A lower bound worked in full for H₂AlS, (3e, 3o)

The model geometry is planar C2v, with these bond lengths in Å: Al–S 2.17; each Al–H 1.59. Angle: H1–Al–H2 125°. H is the Coulomb Hamiltonian of 3 electrons in the 3 natural orbitals of a ²B₂ CASSCF/cc-pVDZ solution, with 14 inner orbitals (9 a₁, 2 b₁, 3 b₂) kept full.

Orbitals (C2v labels; outer means beyond the valence shells):
1 (b₁): S 3pπ
2 (b₂): S 3p
3 (b₁): partly outer

With E_pq = Σ_σ a†_pσ a_qσ, and leaving out the constant energy of the nuclei and inner orbitals, H = Σ h_pq E_pq + ½ Σ (pq|rs)(E_pq E_rs − δ_qr E_ps). The integrals below, rounded to whole millihartrees (mEh), define this finite model, whose lower bounds say nothing about the continuum. Those not related to them by permutation symmetry are zero.
h₁₁ = −1212, h₂₂ = −1225, h₃₃ = −636, h₁₃ = 160
(11|11) = 434, (22|22) = 463, (33|33) = 356, (11|22) = 400, (11|33) = 369, (22|33) = 346
(12|12) = 24, (13|13) = 75, (23|23) = 9
(11|13) = −81, (12|23) = −8, (13|22) = −80, (13|33) = −55

Enclose its lowest doublet energy E by a trial state and a certificate short enough to check.

Energy bounds are rounded outwards (lower ones down, upper ones up), and floors on eigenvalues and the certificate's constant are rounded down. Gaps come from the printed energies.

The determinant Φ with occupations |210⟩ has E₀ = 2h₁₁ + h₂₂ + (11|11) + 2(11|22) − (12|12) = −2439. These orthogonal functions have its spin:
E₃₁²Φ/2, with coupling to Φ (13|13) = 75, lies −2h₁₁ + 2h₃₃ − (11|11) + (33|33) − 2(11|22) + 2(22|33) + (12|12) − (23|23) = 981 above it
E₂₁E₃₂Φ, with squared norm 2 and coupling to Φ −h₁₃ − (11|13) + 2(12|23) − (13|22) = −15
On Φ and these, H − E₀ has the lower triangle [0; 75, 981; −15, −17, 926]. The coefficients 1, −0.08, 0.01 give E ≤ −2439 − 5.9018/1.0066 ≤ −2444.86. Full CI, which is numerically exact, gives E ≤ −2444.959, so the correlation energy E₀ − E is 5.959 mEh.

On 3 electrons, H is a sum over pairs of K = (h + h′)/2 + v, where h and h′ act on the pair's two electrons and v is their repulsion. A doublet has on average 1.5 singlet and 1.5 triplet pairs. Each costs at least K's lowest eigenvalue for its spin (the D condition). The normalized pair 11 has 2×(−1212)/2 + 434 = −778.0, and 12 has (−1212 − 1225)/2 + 400 ± 24. Here are K's blocks, as rounded lower triangles, each with a floor on its eigenvalues that was proved by exact elimination.
Singlet 11, 13, 22, 33: [−778.0; −1.4, −480.0; 24.0, −11.3, −762.0; 75.0, 35.4, 9.0, −280.0] ≥ −801.8
Singlet 12, 23: [−794.5; −8.0, −575.5] ≥ −794.8
Triplet 12, 23: [−842.5; −8.0, −593.5] ≥ −842.8
Triplet 13: −630.0
So E ≥ −1.5×801.8 − 1.5×842.8 = −2466.9, a gap of 368% of the correlation energy.

Holes give the Q condition. The full shell has the Fock elements F₁₁ = −1212 + 434 + 2×400 − 24 + 2×369 − 75 = 661, F₂₂ = −1225 + 463 + 2×400 − 24 + 2×346 − 9 = 697, F₃₃ = −636 + 356 + 2×369 − 75 + 2×346 − 9 = 1066 and F₁₃ = −128, and the energy tr(h + F) = −649. Its 3 holes have −F for h and the same repulsion, and form 1.5 singlet and 1.5 triplet pairs.
Singlet 11, 13, 22, 33: [−227.0; −24.0, −419.5; 24.0, −11.3, −234.0; 75.0, 12.7, 9.0, −710.0] ≥ −722.4
Singlet 12, 23: [−255.0; −24.0, −526.5] ≥ −528.7
Triplet 12, 23: [−303.0; 8.0, −544.5] ≥ −544.8
Triplet 13: −569.5
So E ≥ −649 − 1.5×722.4 − 1.5×569.5 ≥ −2586.9, a gap of 2382%.

Subtracting squares first does better. Let γ_pq = ⟨E_pq⟩ and Γ_pq,rs = Σ_στ ⟨a†_pσ a†_qτ a_sτ a_rσ⟩ = Γ_qp,sr = Γ_rs,pq in a real state, so that ⟨H⟩ = Σ h_pq γ_pq + ½ Σ (pr|qs) Γ_pq,rs. ‖B‖² is ⟨B†B⟩ summed over any spin components, P†_pq = a†_p↑a†_q↓ + a†_q↑a†_p↓ (one term if p = q), and σ_pq = a†_p σ a_q with Pauli's matrices.
s₁ = ‖σ₁₃ − 0.08σ₃₁ + 0.03σ₂₂‖² = 0.0192γ₁₁ + 0.0027γ₂₂ + 3γ₃₃ − 2.0128Γ₁₃,₁₃ − 1.0064Γ₁₃,₃₁ − 0.0027Γ₂₂,₂₂ + 0.48Γ₁₁,₃₃ − 0.1104Γ₁₂,₂₃ − 0.0552Γ₁₂,₃₂
s₂ = ‖P†₂₂ − 0.32P†₁₃ + 0.25P†₁₁ + 0.02P†₃₃‖² = 1.2677 − 0.1649γ₁₁ − γ₂₂ − 0.1028γ₃₃ + 0.1728γ₁₃ + 0.03125Γ₁₁,₁₁ + 0.1024Γ₁₃,₁₃ + 0.1024Γ₁₃,₃₁ + 0.5Γ₂₂,₂₂ + 0.0002Γ₃₃,₃₃ − 0.16Γ₁₁,₁₃ + 0.25Γ₁₁,₂₂ + 0.005Γ₁₁,₃₃ − 0.64Γ₁₃,₂₂ − 0.0128Γ₁₃,₃₃ + 0.02Γ₂₂,₃₃
s₃ = ‖P†₁₂‖² = 2 − γ₁₁ − γ₂₂ + Γ₁₂,₁₂ + Γ₁₂,₂₁

In ⟨H⟩ − 150.9s₁ − 93.8s₂ − 14.9s₃, these coefficients change:
constant: −1.2677×93.8 − 2×14.9 ≥ −148.72
γ₁₁: −1212 − 0.0192×150.9 + 0.1649×93.8 + 14.9 ≈ −1184.53
γ₂₂: −1225 − 0.0027×150.9 + 93.8 + 14.9 ≈ −1116.71
γ₃₃: −636 − 3×150.9 + 0.1028×93.8 ≈ −1079.06
γ₁₃: 320 − 0.1728×93.8 ≈ 303.79
Γ₁₁,₁₁: 217 − 0.03125×93.8 ≈ 214.07
Γ₁₂,₁₂: 400 − 14.9 = 385.1
Γ₁₂,₂₁: 24 − 14.9 = 9.1
Γ₁₃,₁₃: 369 + 2.0128×150.9 − 0.1024×93.8 ≈ 663.13
Γ₁₃,₃₁: 75 + 1.0064×150.9 − 0.1024×93.8 ≈ 217.26
Γ₂₂,₂₂: 231.5 + 0.0027×150.9 − 0.5×93.8 ≈ 185.01
Γ₃₃,₃₃: 178 − 0.0002×93.8 ≈ 177.98
Γ₁₁,₁₃: −162 + 0.16×93.8 ≈ −146.99
Γ₁₁,₂₂: 24 − 0.25×93.8 = 0.55
Γ₁₁,₃₃: 75 − 0.48×150.9 − 0.005×93.8 ≈ 2.1
Γ₁₂,₂₃: −16 + 0.1104×150.9 ≈ 0.66
Γ₁₂,₃₂: −160 + 0.0552×150.9 ≈ −151.67
Γ₁₃,₂₂: −16 + 0.64×93.8 ≈ 44.03
Γ₁₃,₃₃: −110 + 0.0128×93.8 ≈ −108.8
Γ₂₂,₃₃: 9 − 0.02×93.8 ≈ 7.12
Sharing each, unrounded, among its equal moments gives new integrals, and a new K.
Singlet 11, 13, 22, 33: [−756.39; 3.47, −251.41; 0.55, 31.14, −746.69; 2.10, 30.47, 7.12, −723.09] ≥ −756.53
Singlet 12, 23: [−756.42; 0.44, −742.88] ≥ −756.44
Triplet 12, 23: [−774.62; 0.22, −760.88] ≥ −774.63
Triplet 13: at least −685.93
So E ≥ −148.72 − 1.5×756.53 − 1.5×774.63 = −2445.46, a gap of 8.4%, and with the short trial state −2445.46 ≤ E ≤ −2444.86.

What each square buys, with the weights optimized afresh each time:
square | E ≥ with those up to it | E ≥ with all but it
s₁ | −2462.1 | −2450.8
s₂ | −2458.7 | −2461.5
s₃ | −2445.4 | −2458.7

A semidefinite program over all squares of aa, a†a† and a†a (DQG) certifies −2445.111 (a gap of 2.6%, in 0.04 s). Adding T1 and T2′, the sums of two squares of cubic operators whose three-electron terms cancel, gives −2444.960 (exact but for rounding).